The hyperfine ground state of an organic radical with 20 nuclei

A spin 1/2, S₁, has H = Σ A S₁·I (model values, MHz) with 6 × ¹H (I = 1/2, A = 60), 4 × ¹H (I = 1/2, A = 30), 4 × ¹⁹F (I = 1/2, A = 6), 3 × ¹H (I = 1/2, A = 5) and 3 × ¹H (I = 1/2, A = −2). Bound the lowest energy E₀.

Bounds are rounded outwards (lower ones down, upper ones up), term by term in the sums for δ. Errors come from the printed bounds.

E₀ is at least the sum of the minima of H's parts, and for spins a ≤ b a dot product lies between −a(b+1) and ab. Nucleus by nucleus, E₀ ≥ −6×60×(1/2)×(1/2 + 1) − 4×30×(1/2)×(1/2 + 1) − 4×6×(1/2)×(1/2 + 1) − 3×5×(1/2)×(1/2 + 1) − 3×2×(1/2)×(1/2) = −390.75.

Call the groups' total spins S₂ to S₆. A star of bonds has no sign problem, so by Perron–Frobenius the ground state has each at its largest size, K = 6×1/2 = 3 for S₂, 4×1/2 = 2 for S₃, 4×1/2 = 2 for S₄, 3×1/2 = 3/2 for S₅ and 3×1/2 = 3/2 for S₆. Lieb–Mattis gives its total spin, S = |3 + 2 + 2 + 3/2 − 3/2 − 1/2| = 13/2. The collinear state gives E₀ ≤ −(1/2)×(60×3 + 30×2 + 6×2 + 5×3/2 + 2×3/2) = −131.25, and group by group E₀ ≥ −60×(1/2)×(3 + 1) − 30×(1/2)×(2 + 1) − 6×(1/2)×(2 + 1) − 5×(1/2)×(3/2 + 1) − 2×(1/2)×(3/2) = −181.75.

Slice the couplings into nested layers, each with one coupling to a sum of spins S(…):
  30 S₁·S₂ ≥ −30×(1/2)×(3 + 1) = −60
  24 S₁·S(2,3) ≥ −24×(1/2)×(5 + 1) = −72
  S₁·S(2,3,4) ≥ −1×(1/2)×(7 + 1) = −4
  5 S₁·S(2,3,4,5) ≥ −5×(1/2)×(17/2 + 1) = −23.75
  −2 S₁·S₆ ≥ −2×(1/2)×(3/2) = −1.5
So E₀ ≥ −161.25.

The negative couplings give at least −1.5, and the positive ones can be treated better. For spin 1/2 and A > 0 the ground state has every group up and the central spin down, mixed with single flip-flops. Its energy is −ΣAK/2 − δ, where the secular equation reads δ = Σ A²K/(2ΣAK + 2δ − A). Here 2ΣAK = 519 and A²K = 60²×3 = 10800, 30²×2 = 1800, 6²×2 = 72, 5²×3/2 = 37.5. The right side falls with δ, so upper and lower bounds alternate, starting from half the largest A:
  δ ≤ 30 gives δ ≥ 10800/519 + 1800/549 + 72/573 + 37.5/574 ≥ 20.8 + 3.27 + 0.12 + 0.06 = 24.25
  δ ≥ 24.25 gives δ ≤ 10800/507.5 + 1800/537.5 + 72/561.5 + 37.5/562.5 ≤ 21.29 + 3.35 + 0.13 + 0.07 = 24.84
  δ ≤ 24.84 gives δ ≥ 10800/508.68 + 1800/538.68 + 72/562.68 + 37.5/563.68 ≥ 21.231 + 3.341 + 0.127 + 0.066 = 24.765
  δ ≥ 24.765 gives δ ≤ 10800/508.53 + 1800/538.53 + 72/562.53 + 37.5/563.53 ≤ 21.238 + 3.343 + 0.128 + 0.067 = 24.776
So E₀ ≥ −1.5 − (519/4 + 24.776) = −156.026.

From above, couple spins of sizes a and b to c (a ⊗ b → c), step by step. In a coupled state Sᵢ acts as gᵢS(X) (projection theorem), with g = 1 at first. Joining X to Y adds the energy G times the product S(X)·S(Y), where G = Σ A gᵢgⱼ over the bonds between them:
  Align S(2,3) to 5: g = 2/5 for spin 2 and 3/5 for spin 3.
  Align S(4,5) to 7/2: g = 3/7 for spin 3/2 and 4/7 for spin 2.
  S₁ with S(2,3), 1/2 ⊗ 5 → 9/2: product (24.75 − 0.75 − 30)/2 = −3, G = 60×(3/5) + 30×(2/5) = 48, energy −144; g scales by (0.75 − 3)/24.75 = −1/11 and 12/11.
  S(1,2,3) with S(4,5), 9/2 ⊗ 7/2 → 8: product (72 − 24.75 − 15.75)/2 = 15.75, G = 6×(−1/11)×(4/7) + 5×(−1/11)×(3/7) = −39/77, energy −351/44; g scales by (24.75 + 15.75)/72 = 9/16 and 7/16.
  S(1…5) with S₆, 8 ⊗ 3/2 → 13/2: product (48.75 − 72 − 3.75)/2 = −13.5, G = −2×(−9/176) = 9/88, energy −243/176.
So E₀ ≤ −144 − 351/44 − 243/176 < −153.35, with S = 13/2.

Diagonalizing 103 states certifies −155.929 ≤ E₀ ≤ −155.928 MHz. Measured from the upper end, and relative to the 24.678 that it gains below the collinear state, the errors are 952% for nuclei, 105% for groups, 22% for layers, 0.40% for δ and 10% for the coupled state. At total Sᶻ = 13/2, ⟨Sᶻ⟩ ≈ −0.400 for S₁, 2.834 for S₂, 1.930 for S₃, 1.960 for S₄, 1.473 for S₅ and −1.297 for S₆.